A sum of squares for three coupled anharmonic coordinates

(a) A particle in three dimensions has H = −∇² + V with V = 9x⁴ + 4y²z² + 2z⁴ − 4x²z + y² − z²/4 (ħ²/2m = 1). E₀ is its lowest energy. Enclose E₀ between a sum of squares and a Gaussian.
(b) As in (a), with V = 9x⁴ + 4y²z² + 2z⁴ − 4x²z + y² − z²/2.
(c) As in (a), with V = 9x⁴ + 4y²z² + 2z⁴ − 4x²z + y² − z².

Bounds are rounded outwards (lower ones down, upper ones up). Gaps and percentages come from the rounded numbers as printed.

(a) For any real vector field W, H = ΣAᵢ†Aᵢ + U with Aᵢ = ∂ᵢ + Wᵢ and U = V + div W − |W|². So E₀ ≥ min U.

W = (x, y, z) has div W = 3 and |W|² = x² + y² + z², so
  U = 9x⁴ + 4y²z² + 2z⁴ − 4x²z − x² − 5z²/4 + 3
    = 9(x² − z²/36 − z/6 − 1/12)² + (287/144)(z² − 6z/287 − 129/287)² + (1/2)(xz − x)² + 4y²z² + (143/574)(z − 15/26)² + 255/104
and E₀ ≥ 255/104 > 2.45.

W = (2x, y, 4z/3 − 1/3) has div W = 13/3 and |W|² = 4x² + y² + 16z²/9 − 8z/9 + 1/9, so
  U = 9x⁴ + 4y²z² + 2z⁴ − 4x²z − 4x² − 73z²/36 + 8z/9 + 38/9
    = 9(x² − z²/72 − 2z/9 − 2/9)² + (1151/576)(z² − 16z/1151 − 744/1151)² + x²z²/4 + 4y²z² + (127/2302)(z − 124/381)² + 373/127
and E₀ ≥ 373/127 > 2.93.

W = (7x/4, y, 5z/4 − 3x²/2) has div W = 4 and |W|² = 9x⁴/4 − 15x²z/4 + 49x²/16 + y² + 25z²/16, so
  U = 27x⁴/4 + 4y²z² + 2z⁴ − x²z/4 − 49x²/16 − 29z²/16 + 4
    = (27/4)(x² − z²/54 − 53/216)² + (863/432)(z² − 1619/3452)² + (1/4)(xz − x/2)² + 4y²z² + 3x²/16 + 43553/13808
and E₀ ≥ 43553/13808 > 3.15.

Upper bound. Let ψ² be Gaussian with variances (α, β, δ) and mean (0, 0, z₀), so that its kinetic energy is 1/(4α) + 1/(4β) + 1/(4δ). Here ⟨V⟩ = 27α² + 4z₀²β + 4βδ + 2z₀⁴ + 12z₀²δ + 6δ² − 4z₀α + β − z₀²/4 − δ/4. With α = 1/6, β = 1/3, δ = 1/4 and z₀ = 1/12, E₀ ≤ (3/2 + 3/4 + 1) + (3/4 + 37/108 + 4105/10368 − 1/18 + 1/3 − 37/576) = 51343/10368 < 4.96.

So 3.15 ≤ E₀ ≤ 4.96, a gap of 37% of the zero-point energy (4.90). Numerically (uncertified) E₀ ≈ 4.844. On the same scale the lower bounds 2.45, 2.93 and 3.15 miss it by 49%, 39% and 35%, and the upper by 2.4%.

(b) W = (x, y, z) has div W = 3 and |W|² = x² + y² + z², so
  U = 9x⁴ + 4y²z² + 2z⁴ − 4x²z − x² − 3z²/2 + 3
    = 9(x² − z²/12 − 5z/36 − 1/12)² + (31/16)(z² − 5z/93 − 17/31)² + (3/2)(xz − x/2)² + 4y²z² + x²/8 + (179/558)(z − 90/179)² + 407/179
and E₀ ≥ 407/179 > 2.27.

W = (2x, y, z − 1/3) has div W = 4 and |W|² = 4x² + y² + z² − 2z/3 + 1/9, so
  U = 9x⁴ + 4y²z² + 2z⁴ − 4x²z − 4x² − 3z²/2 + 2z/3 + 35/9
    = 9(x² − z²/36 − 7z/36 − 17/72)² + (287/144)(z² − z/41 − 305/574)² + (1/2)(xz − x/2)² + 4y²z² + x²/8 + (13/82)(z − 2/3)² + 347/126
and E₀ ≥ 347/126 > 2.75.

W = (2x, y, z − 2x²) has div W = 4 and |W|² = 4x⁴ − 4x²z + 4x² + y² + z², so
  U = 5x⁴ + 4y²z² + 2z⁴ − 4x² − 3z²/2 + 4
    = 5(x² − 2/5)² + 2(z² − 3/8)² + 4y²z² + 467/160
and E₀ ≥ 467/160 > 2.91.

Upper bound. Here ⟨V⟩ = 27α² + 4z₀²β + 4βδ + 2z₀⁴ + 12z₀²δ + 6δ² − 4z₀α + β − z₀²/2 − δ/2. With α = 1/6, β = 1/3, δ = 1/4 and z₀ = 1/8, E₀ ≤ (3/2 + 3/4 + 1) + (3/4 + 17/48 + 865/2048 − 1/12 + 1/3 − 17/128) = 30067/6144 < 4.90.

So 2.91 ≤ E₀ ≤ 4.90, a gap of 41% of the zero-point energy (4.89). Numerically (uncertified) E₀ ≈ 4.776. On the same scale the lower bounds 2.27, 2.75 and 2.91 miss it by 51%, 41% and 38%, and the upper by 2.5%.

(c) W = (x, y, z) has div W = 3 and |W|² = x² + y² + z², so
  U = 9x⁴ + 4y²z² + 2z⁴ − 4x²z − x² − 2z² + 3
    = 9(x² − z²/18 − z/9 − 1/9)² + (71/36)(z² − 2z/71 − 47/71)² + (xz − x)² + 4y²z² + (55/142)(z − 21/55)² + 433/220
and E₀ ≥ 433/220 > 1.96.

W = (2x, y, z − 1/3) has div W = 4 and |W|² = 4x² + y² + z² − 2z/3 + 1/9, so
  U = 9x⁴ + 4y²z² + 2z⁴ − 4x²z − 4x² − 2z² + 2z/3 + 35/9
    = 9(x² − z²/54 − 11z/54 − 25/108)² + (647/324)(z² − 11z/647 − 889/1294)² + (1/3)(xz − x/2)² + 4y²z² + x²/12 + (568/1941)(z − 111/284)² + 1546/639
and E₀ ≥ 1546/639 > 2.41.

W = (2x, y, z − 2x²) has div W = 4 and |W|² = 4x⁴ − 4x²z + 4x² + y² + z², so
  U = 5x⁴ + 4y²z² + 2z⁴ − 4x² − 2z² + 4
    = 5(x² − 2/5)² + 2(z² − 1/2)² + 4y²z² + 27/10
and E₀ ≥ 27/10 = 2.7.

Upper bound. Here ⟨V⟩ = 27α² + 4z₀²β + 4βδ + 2z₀⁴ + 12z₀²δ + 6δ² − 4z₀α + β − z₀² − δ. With α = 1/6, β = 1/3, δ = 1/4 and z₀ = 1/8, E₀ ≤ (3/2 + 3/4 + 1) + (3/4 + 17/48 + 865/2048 − 1/12 + 1/3 − 17/64) = 29251/6144 < 4.77.

So 2.70 ≤ E₀ ≤ 4.77, a gap of 42% of the zero-point energy (4.90). Numerically (uncertified) E₀ ≈ 4.635. On the same scale the lower bounds 1.96, 2.41 and 2.70 miss it by 55%, 45% and 39%, and the upper by 2.8%.